Anticommutation bounds for the Γ model on a Möbius ladder with 4 rungs

With Pauli matrices X, Y, Z on 8 sites, H is the sum of
YᵢZⱼ + ZᵢYⱼ on i–j = 1–2, 3–4, 5–6, 7–8
XᵢZⱼ + ZᵢXⱼ on i–j = 1–5, 2–6, 3–7, 4–8
XᵢYⱼ + YᵢXⱼ on i–j = 1–8, 2–3, 4–5, 6–7
Bound its lowest eigenvalue E₀.

Bounds, including those on the stars' eigenvalues, are rounded outwards (lower ones down, upper ones up). Percentages come from the printed bounds.

The 24 terms alone give E₀ ≥ −24×1 = −24. If strings P anticommute in pairs, (Σ cP)² = Σ c². Split H into such groups, and add up their minima:
  Y₁Z₂ + Z₁X₅ + X₁Y₈ ≥ −√3
  Z₁Y₂ + Z₂X₆ + X₂Y₃ ≥ −√3
  Y₃Z₄ + Z₃X₇ + Y₂X₃ ≥ −√3
  Z₃Y₄ + Z₄X₈ + X₄Y₅ ≥ −√3
  Y₅Z₆ + X₁Z₅ + Y₄X₅ ≥ −√3
  Z₅Y₆ + X₂Z₆ + X₆Y₇ ≥ −√3
  Y₇Z₈ + X₃Z₇ + Y₆X₇ ≥ −√3
  Z₇Y₈ + X₄Z₈ + Y₁X₈ ≥ −√3
So E₀ ≥ −8×√3 ≥ −13.857.

Or split H into stars, each with half of each of one site's bonds. Their lowest eigenvalues are at least −1.708 for {1…8}, so E₀ ≥ −13.664.

From above, take a stabilizer state with Y₁Z₂ = Z₁Y₂ = Y₃Z₄ = Z₃Y₄ = Y₅Z₆ = Z₅Y₆ = Y₇Z₈ = Z₇Y₈ = −1. The other 16 terms average 0, as each anticommutes with one of these (X₁Z₅ with Y₁Z₂, Z₁X₅ with Y₁Z₂, X₂Z₆ with Y₁Z₂, Z₂X₆ with Z₁Y₂, X₃Z₇ with Y₃Z₄, Z₃X₇ with Y₃Z₄, X₄Z₈ with Y₃Z₄, Z₄X₈ with Z₃Y₄, …). So E₀ ≤ −8×1 = −8.

Diagonalization certifies −11.52055 ≤ E₀ ≤ −11.52054. Relative to that upper bound, the groups are 20% off, the stars 19% and the stabilizer state 31%. A moment bound minimizes ⟨H⟩ requiring only ⟨O†O⟩ ≥ 0, for O in the span of 1 and:
  the 24 single Paulis (39 moments after symmetry): E₀ ≥ −22.347, 94% off
  the 24 terms, knowing only which anticommute (Lovász): E₀ ≥ −13.857, 20% off
  the terms, with their true products (36 moments): E₀ ≥ −13.857, 20% off
  + all strings on a site or bond (450 moments, 0.7 s): E₀ ≥ −12.175, 5.7% off
  + products of touching terms (722 moments, 3 s): E₀ ≥ −11.773, 2.2% off
  + products of any two terms (1472 moments, 24 s): E₀ ≥ −11.552, 0.27% off

Uncertified means of each type of term:
term | Lovász | last relaxation | a ground state
YZ | −0.577 | −0.450 | −0.447
ZY | −0.577 | −0.450 | −0.447
XZ | −0.577 | −0.544 | −0.546
ZX | −0.577 | −0.544 | −0.546
XY | −0.577 | −0.450 | −0.447
YX | −0.577 | −0.450 | −0.447